Diffusion coefficient of a generalized exclusion process with up to 3 particles a site

Each site of an infinite chain holds 0 to 3 particles. Strings of adjacent sites change at these rates:
10 ⇌ 01: 4 both ways
11 ⇌ 02: 6 forward, 3 back
12 ⇌ 03: 1/2 forward, 1 back
20 ⇌ 11: 3 forward, 6 back
21 ⇌ 12: 4 both ways
22 ⇌ 13: 1/2 forward, 2 back
30 ⇌ 21: 1 forward, 1/2 back
31 ⇌ 22: 2 forward, 1/2 back
32 ⇌ 23: 2 both ways
In equilibrium the sites are independent, and 0, 1, 2, 3 have probabilities 1/5, 1/5, 2/5, 1/5. Particles are conserved, so there is no gap: if nothing else is conserved, hydrodynamics predicts that a wave of small wave number k relaxes at the rate Dk². Bound the Green–Kubo coefficient D.

Bounds are rounded outwards (lower ones down, upper ones up). Percentages come from the printed bounds, and the one after “at least” is rounded down.

The density is 8/5, and the particle number's variance per site is χ = 26/25. By the Varadhan–Spohn formula, Dχ is the infimum of ΣPc(d + δG)². The sum is over the forward moves, of probability P, rate c and particle displacement d, and δG is the change in any weighted count G of local patterns. G = 0 gives Dχ ≤ (1/25)(4) + (1/25)(6) + (2/25)(1/2) + (2/25)(3) + (2/25)(4) + (4/25)(1/2) + (1/25) + (1/25)(2) + (2/25)(2) = 34/25, so D ≤ 17/13.

Upper bounds. Let N count a pattern, with * for any site. Scaling one count optimally removes b²/A, where b = ΣPc·d·δG and A = ΣPc·δG². For G = N(23) − N(32), the flux Pc splits by (d, δG) as (1, −1): 78/625, (1, 0): 568/625, (1, 1): 36/125, (1, 2): 24/625. The distinct gains from a pattern of up to 2 sites that contains no 0, alone or less its mirror image:
G | b | A | D ≤
N(12) | 16/125 | 374/625 | 1.282
N(13) | −2/125 | 222/625 | 1.307
N(23) | 3/25 | 173/625 | 1.258
N(12) − N(21) | 32/125 | 624/625 | 1.245
N(13) − N(31) | −4/125 | 372/625 | 1.307
N(23) − N(32) | 6/25 | 354/625 | 1.210
Together, N(23) − N(32), N(13) − N(31) and N(12) − N(21) have A = [[354,−258,250], [−258,372,−268], [250,−268,624]]/625 and b = (6/25, −4/125, 32/125). The weights −A⁻¹b = (−0.692, −0.595, −0.235) remove b·A⁻¹b, and give D ≤ 1.109.

Lower bounds. Take other reversible rates a, of either sign, on the same moves, such that forward minus backward rates in a window equal h(window less its last site) − h(window less its first). Then ΣPa·δG = 0 for every G, and Cauchy–Schwarz gives Dχ ≥ (ΣPad)²/Σ(Pa²/c).
With each rule padded to 2 sites, take a = 2 for 10→01, 18 for 11→02, 5 for 12→03, 9 for 20→11, 12 for 21→12, 2 for 22→13, 10 for 30→21, 8 for 31→22, 1 for 32→23. Then h = 2[1] + 9[2] + 10[3], where brackets test a pattern. So Dχ ≥ (4)²/(446/25), and D ≥ 0.8623.

Optimizing over all patterns, or all such rates, within a window:
sites | independent choices of a | D ≥ | D ≤ | seconds
2 | 3 | 0.8630 | 1.109 | <0.01
3 | 3 | 0.8630 | 1.084 | 0.08
4 | 24 | 1.039 | 1.079 | 1
5 | 78 | 1.048 | – | 1

So 1.048 ≤ D ≤ 1.079, a width of 2.9% of the upper bound. The uncorrelated estimate G = 0 is too high by at least 21%. With the same rates at other densities (a on 4 sites, G on 3):
density | bound from G = 0 | D ≥ | D ≤
120/829 | 2.691 | 2.651 | 2.657
24/43 | 1.840 | 1.690 | 1.716
120/49 | 1.427 | 1.277 | 1.300
2520/901 | 1.770 | 1.744 | 1.747